Onsager's bound for Cm³¹⁺

In atomic units and in the continuum, 65 electrons around a fixed charge 96 have H = Σ (pᵢ²/2 − 96/rᵢ) + Σ 1/rᵢⱼ, with 2080 pairs. Bound the lowest energy E.

Final and intermediate bounds are rounded outwards (lower ones down, upper ones up), with their coefficients rounded in the safe direction. Gaps and percentages come from the printed numbers.

1. Bare shells. The repulsion is positive and can be dropped. The levels −4608/n², with 2n² places each, fill as 2, 8, 18, 32, 5, so E ≥ −4608·(2 + 8/4 + 18/9 + 32/16 + 5/25) ≥ −37790.

2. Screened shells. Let v = δ/(e^(δr) − 1). Lowering the centrifugal 1/r² to v² + δv makes −96v solvable (Eckart), with levels −(96/n − nδ/2)²/2 for all ℓ < n. Once n²δ ≥ 192 a level counts as 0, which is higher. Their filled sum is at least
S = −(96 − δ/2)² − 4(48 − δ)² − 9(32 − 3δ/2)² − 16(24 − 2δ)² = −36864 + 2880δ − 177δ²/2, if δ ≥ 7.68, which unbinds n = 5 and leaves 5 of the 65 at zero energy.
A cloud with potential Q(1/r − v) turns p²/2 − 96/r into Q/96 of the screened operator plus 1 − Q/96 of the bare one, and each is filled separately.

3. Onsager's inequality. The kernel (1 − e^(−μr))/r < 1/r is positive definite, and completing its square about a potential u(r)/r with u(0) = 0 gives Σ 1/rᵢⱼ ≥ Σ u(rᵢ)/rᵢ − ½∫(u′² + u″²/μ²)dr − 65μ/2. For u = Q(1 − rv) the integral term is Q²(δ + δ³/(5μ²))(15 − π²)/36, and (15 − π²)/36 < 1/7. The best μ/δ is near (4Q²/2275)^(1/3). Here and below, the rows show the best Q from a scan of integers, and a few others.
Q = 32, μ = 1.2δ: E ≥ (1/3)S − (2/3)·37790 − (1024/7 + 1024/(35·1.2²) + 65·1.2/2)δ ≥ −37490 + 754.3δ − 29.5δ², at least −32670 for δ = 13.
Q = 48, μ = 1.6δ: E ≥ (1/2)S − (1/2)·37790 − (2304/7 + 2304/(35·1.6²) + 65·1.6/2)δ ≥ −37330 + 1033δ − 44.25δ², at least −31310 for δ = 12.
Q = 65, μ = 2δ: E ≥ (65/96)S − (31/96)·37790 − (4225/7 + 4225/(35·2²) + 65·2/2)δ ≥ −37170 + 1251δ − 59.93δ², at least −30660 for δ = 10.
Q = 76, μ = 2.2δ: E ≥ (19/24)S − (5/24)·37790 − (5776/7 + 5776/(35·2.2²) + 65·2.2/2)δ ≥ −37060 + 1349δ − 70.07δ², at least −30570 for δ = 9.6.

4. A trial state. For this bound, take the filling 1s² 2p⁶ 2s² 3d¹⁰ 3s² 3p⁶ 4f¹⁴ 4s² 4p⁶ 4d¹⁰ 5g⁵, which needn't be the atom's own. Average over determinants and drop exchange. By Newton's theorem each pair repels by at most ⟨1/r⟩ of its later member, so each subshell sees a point charge Z* and can be hydrogenic. Within a nodeless one there is a further factor 1 − C(4n, 2n)/16ⁿ, at most 5/8 for 1s, 0.73 for 2p, 0.78 for 3d, 0.81 for 4f and 0.83 for 5g. Some combination of hydrogenic 3d and 4d is orthogonal to the 3d already chosen, and serves as 4d with energy at most −Z*²/32; likewise for 2s, 3s, 3p, 4s and 4p.
1s²: Z* = 96 − 5/16 = 95.6875, energy −2·95.6875²/2 ≤ −9156
2p⁶: Z* = 96 − 2 − 2.5·0.73 = 92.175, energy −6·92.175²/8 ≤ −6372
2s²: Z* = 96 − 8 − 0.5 = 87.5, energy −2·87.5²/8 ≤ −1914
3d¹⁰: Z* = 96 − 10 − 4.5·0.78 = 82.49, energy −10·82.49²/18 ≤ −3780
3s²: Z* = 96 − 20 − 0.5 = 75.5, energy −2·75.5²/18 ≤ −633
3p⁶: Z* = 96 − 22 − 2.5 = 71.5, energy −6·71.5²/18 ≤ −1704
4f¹⁴: Z* = 96 − 28 − 6.5·0.81 = 62.735, energy −14·62.735²/32 ≤ −1721
4s²: Z* = 96 − 42 − 0.5 = 53.5, energy −2·53.5²/32 ≤ −178
4p⁶: Z* = 96 − 44 − 2.5 = 49.5, energy −6·49.5²/32 ≤ −459
4d¹⁰: Z* = 96 − 50 − 4.5 = 41.5, energy −10·41.5²/32 ≤ −538
5g⁵: Z* = 96 − 60 − 2·0.83 = 34.34, energy −5·34.34²/50 ≤ −117
The sum is −26572, and rounding up, E ≤ −26570.

Result: −30570 ≤ E ≤ −26570. Relative to the trial state's total binding, 26570, the gaps are 42.2% (no repulsion) and 15.1% (Onsager). Screening with Q = 76 closes 64.3% of the first gap.

Uncertified slack: at Q = 76 and δ = 9.6 the true one-particle levels are 1s² −4252, 2s² −824, 2p⁶ −818, 3s² −229, 3p⁶ −223, 3d¹⁰ −212, 4s² −64, 4p⁶ −60, 4d¹⁰ −51, 4f¹⁴ −37, 5s² −23, 5p³ −21. They sum to about −20601, against (19/24)S − (5/24)·37790 ≈ −21626, so step 2 loses 1025. A numerical mean field with exchange gives −27975, which is 1405 below the trial bound. That leaves 1570 of the gap 4000 to Onsager's step and that estimate's own error.

Second case. Onsager's bound for Nh⁴⁸⁺. 65 electrons around a fixed charge 113 have H = Σ (pᵢ²/2 − 113/rᵢ) + Σ 1/rᵢⱼ, with 2080 pairs.

1. Bare shells. The levels −12769/(2n²), with 2n² places each, fill as 2, 8, 18, 32, 5, so E ≥ −(12769/2)·(2 + 8/4 + 18/9 + 32/16 + 5/25) ≥ −52360.

2. Screened shells. Their filled sum is at least
S = −(113 − δ/2)² − 4(113/2 − δ)² − 9(113/3 − 3δ/2)² − 16(113/4 − 2δ)² = −51076 + 3390δ − 177δ²/2, if δ ≥ 9.04, which unbinds n = 5 and leaves 5 of the 65 at zero energy.

3. Onsager's inequality. The kernel (1 − e^(−μr))/r < 1/r is positive definite, and completing its square about a potential u(r)/r with u(0) = 0 gives Σ 1/rᵢⱼ ≥ Σ u(rᵢ)/rᵢ − ½∫(u′² + u″²/μ²)dr − 65μ/2. The best μ/δ is near (4Q²/2275)^(1/3).
Q = 32, μ = 1.2δ: E ≥ (32/113)S − (81/113)·52360 − (1024/7 + 1024/(35·1.2²) + 65·1.2/2)δ ≥ −52000 + 754.3δ − 25.07δ², at least −46330 for δ = 15.
Q = 48, μ = 1.6δ: E ≥ (48/113)S − (65/113)·52360 − (2304/7 + 2304/(35·1.6²) + 65·1.6/2)δ ≥ −51820 + 1033δ − 37.60δ², at least −44730 for δ = 14.
Q = 65, μ = 2δ: E ≥ (65/113)S − (48/113)·52360 − (4225/7 + 4225/(35·2²) + 65·2/2)δ ≥ −51630 + 1251δ − 50.91δ², at least −43950 for δ = 12.
Q = 76, μ = 2.2δ: E ≥ (76/113)S − (37/113)·52360 − (5776/7 + 5776/(35·2.2²) + 65·2.2/2)δ ≥ −51500 + 1349δ − 59.53δ², at least −43870 for δ = 11.

4. A trial state.
1s²: Z* = 113 − 5/16 = 112.6875, energy −2·112.6875²/2 ≤ −12698
2p⁶: Z* = 113 − 2 − 2.5·0.73 = 109.175, energy −6·109.175²/8 ≤ −8939
2s²: Z* = 113 − 8 − 0.5 = 104.5, energy −2·104.5²/8 ≤ −2730
3d¹⁰: Z* = 113 − 10 − 4.5·0.78 = 99.49, energy −10·99.49²/18 ≤ −5499
3s²: Z* = 113 − 20 − 0.5 = 92.5, energy −2·92.5²/18 ≤ −950
3p⁶: Z* = 113 − 22 − 2.5 = 88.5, energy −6·88.5²/18 ≤ −2610
4f¹⁴: Z* = 113 − 28 − 6.5·0.81 = 79.735, energy −14·79.735²/32 ≤ −2781
4s²: Z* = 113 − 42 − 0.5 = 70.5, energy −2·70.5²/32 ≤ −310
4p⁶: Z* = 113 − 44 − 2.5 = 66.5, energy −6·66.5²/32 ≤ −829
4d¹⁰: Z* = 113 − 50 − 4.5 = 58.5, energy −10·58.5²/32 ≤ −1069
5g⁵: Z* = 113 − 60 − 2·0.83 = 51.34, energy −5·51.34²/50 ≤ −263
The sum is −38678, and rounding up, E ≤ −38670.

Result: −43870 ≤ E ≤ −38670. Relative to the trial state's total binding, 38670, the gaps are 35.4% (no repulsion) and 13.4% (Onsager). Screening with Q = 76 closes 62.0% of the first gap.

Uncertified slack: at Q = 76 and δ = 11 the true one-particle levels are 1s² −5977, 2s² −1219, 2p⁶ −1212, 3s² −382, 3p⁶ −376, 3d¹⁰ −363, 4s² −136, 4p⁶ −132, 4d¹⁰ −121, 4f¹⁴ −105, 5s² −61, 5p³ −58. They sum to about −32354, against (76/113)S − (37/113)·52360 ≈ −33619, so step 2 loses 1265. A numerical mean field with exchange gives −40525, which is 1855 below the trial bound. That leaves 2080 of the gap 5200 to Onsager's step and that estimate's own error.